28 free fermions in a polyomino of 14 squares

· · A B ·
· C D E ·
F G H I J
K L · · ·
M N · · ·

A to N are unit squares. Spinless fermions fill the lowest 28 levels λₙ of the continuum −∇² in their union, which has hard walls. Bound each level and the total energy. Do these levels obey Pólya's conjecture?

Bounds are rounded outwards (lower ones down, upper ones up), and the levels' ratios to Pólya's bound are rounded down. Gaps and percentages come from the printed bounds.

With area 14, the Li–Yau bound on the sum is 2π×28²/14 ≥ 351.8. Cutting the region into rectangles, and freeing each side that isn't entirely wall, lowers every level. A rectangle's levels are π² times the sum of (half-waves/length)² along x and y:

piece | size | hard on | levels/π²
ABDEHI | 2×3 | bottom, top | 0 + (1/3)² = 1/9; (1/2)² + (1/3)² = 13/36; 0 + (2/3)² = 4/9; (1/2)² + (2/3)² = 25/36; 0 + 1 = 1; 1 + (1/3)² = 10/9; (1/2)² + 1 = 5/4; 1 + (2/3)² = 13/9; 0 + (4/3)² = 16/9; 1 + 1 = 2; (1/2)² + (4/3)² = 73/36; (3/2)² + (1/3)² = 85/36; too high: (3/2)² + (2/3)² = 97/36
CG | 1×2 | top | 0 + (1/4)² = 1/16; 0 + (3/4)² = 9/16; 1 + (1/4)² = 17/16; 0 + (5/4)² = 25/16; 1 + (3/4)² = 25/16; 1 + (5/4)² = 41/16; too high: 0 + (7/4)² = 49/16
F | 1×1 | left, top | (1/2)² + (1/2)² = 1/2; (1/2)² + (3/2)² = 5/2; (3/2)² + (1/2)² = 5/2; too high: (3/2)² + (3/2)² = 9/2
J | 1×1 | right, bottom, top | (1/2)² + 1 = 5/4; too high: (3/2)² + 1 = 13/4
KLMN | 2×2 | left, right, bottom | (1/2)² + (1/4)² = 5/16; (1/2)² + (3/4)² = 13/16; 1 + (1/4)² = 17/16; 1 + (3/4)² = 25/16; (1/2)² + (5/4)² = 29/16; (3/2)² + (1/4)² = 37/16; 1 + (5/4)² = 41/16; too high: (3/2)² + (3/4)² = 45/16

Hard partitions raise every level:

piece | size | levels/π²
ABDEHI, FGKLMN | 2×3 | (1/2)² + (1/3)² = 13/36; (1/2)² + (2/3)² = 25/36; 1 + (1/3)² = 10/9; (1/2)² + 1 = 5/4; 1 + (2/3)² = 13/9; 1 + 1 = 2; (1/2)² + (4/3)² = 73/36; (3/2)² + (1/3)² = 85/36; (3/2)² + (2/3)² = 97/36; 1 + (4/3)² = 25/9; (1/2)² + (5/3)² = 109/36; (3/2)² + 1 = 13/4; 1 + (5/3)² = 34/9; too high: (3/2)² + (4/3)² = 145/36
C, J | 1×1 | 1 + 1 = 2; too high: 1 + 2² = 5

Crouzeix–Raviart levels μₙ on triangles of diameter at most h give 1/λₙ ≤ 1/μₙ + (0.1893h)² (Liu). This proves λ₃₀ ≥ 35, which lets the Lehmann–Goerisch method turn 29 piecewise polynomial Ritz functions into lower bounds. Level by level, there are four lower bounds and two upper ones:

n | ≥ cut | ≥ enclosing 5×5 box | ≥ Liu | ≥ Lehmann | ≤ Ritz | ≤ partitioned
1 | 0.61 | 0.78 | 2.52 | 2.5361 | 2.5362 | 3.57
2 | 1.09 | 1.97 | 3.40 | 3.4191 | 3.4192 | 3.57
3 | 3.08 | 1.97 | 5.18 | 5.2038 | 5.2039 | 6.86
4 | 3.56 | 3.15 | 6.50 | 6.5319 | 6.5320 | 6.86
5 | 4.38 | 3.94 | 7.19 | 7.2293 | 7.2294 | 10.97
6 | 4.93 | 3.94 | 9.88 | 9.9502 | 9.9504 | 10.97
7 | 5.55 | 5.13 | 10.83 | 10.9115 | 10.9116 | 12.34
8 | 6.85 | 5.13 | 11.38 | 11.4492 | 11.4493 | 12.34
9 | 8.01 | 6.71 | 11.68 | 11.7482 | 11.7483 | 14.26
10 | 9.86 | 6.71 | 12.64 | 12.7103 | 12.7104 | 14.26
11 | 10.48 | 7.10 | 13.80 | 13.8888 | 13.8890 | 19.74
12 | 10.48 | 7.89 | 15.01 | 15.1099 | 15.1100 | 19.74
13 | 10.96 | 7.89 | 16.80 | 16.9086 | 16.9087 | 19.74
14 | 12.33 | 9.86 | 18.44 | 18.6508 | 18.6510 | 19.74
15 | 12.33 | 9.86 | 19.38 | 19.5684 | 19.5685 | 20.02
16 | 14.25 | 10.26 | 19.60 | 19.7392 | 19.7393 | 20.02
17 | 15.42 | 10.26 | 19.92 | 20.0937 | 20.0938 | 23.31
18 | 15.42 | 11.44 | 22.07 | 22.3049 | 22.3051 | 23.31
19 | 15.42 | 11.44 | 22.47 | 22.7404 | 22.7406 | 26.60
20 | 17.54 | 12.63 | 24.30 | 24.5675 | 24.5678 | 26.60
21 | 17.88 | 13.42 | 25.06 | 25.3286 | 25.3289 | 27.42
22 | 19.73 | 13.42 | 25.97 | 26.2916 | 26.2919 | 27.42
23 | 20.01 | 14.60 | 26.80 | 27.0953 | 27.0958 | 29.89
24 | 22.82 | 14.60 | 28.01 | 28.3455 | 28.3462 | 29.89
25 | 23.30 | 15.79 | 28.92 | 29.2774 | 29.2782 | 32.08
26 | 24.67 | 15.79 | 29.11 | 29.5093 | 29.5099 | 32.08
27 | 24.67 | 16.18 | 30.97 | 31.3939 | 31.3954 | 37.29
28 | 25.29 | 16.18 | 32.19 | 32.6045 | 32.6084 | 37.29

Below, bracketing sums the cut and partitioned columns, and the finer Liu row and the last row sum theirs. The other rows are separate runs. Rows with a polynomial degree use Lehmann–Goerisch and Ritz, on meshes that are plain or graded towards the re-entrant corners. Liu's totals are compared with the last upper bound.

method | size | total ≥ | total ≤ | gap/upper | time
bracketing | 5 and 4 pieces | 360 | 569 | 37% | –
Liu, h = 0.35 | 632 edges | 439.0 | – | 13% | 90 ms
Liu, h = 0.088 | 10592 edges | 500.0 | – | 1.0% | 1.7 s
degree 2 | 185 functions | no bound, as Ritz value 29 is 36.03 | 529.9 | – | 10 ms
degree 3 | 445 functions | 496 | 507 | 2.2% | 50 ms
degree 3, graded | 853 functions | 499.7 | 506.2 | 1.3% | 90 ms
degree 5, graded | 3621 functions | 505.107 | 505.120 | 0.0026% | 0.4 s

Pólya's λₙ ≥ 4πn/14 holds for all 28: in order, the levels are at least 2.82, 1.90, 1.93, 1.81, 1.61, 1.84, 1.73, 1.59, 1.45, 1.41, 1.40, 1.40, 1.44, 1.48, 1.45, 1.37, 1.31, 1.38, 1.33, 1.36, 1.34, 1.33, 1.31, 1.31, 1.30, 1.26, 1.29, 1.29 times as high. Summed, it would give 364.4, or 72% of the last upper bound.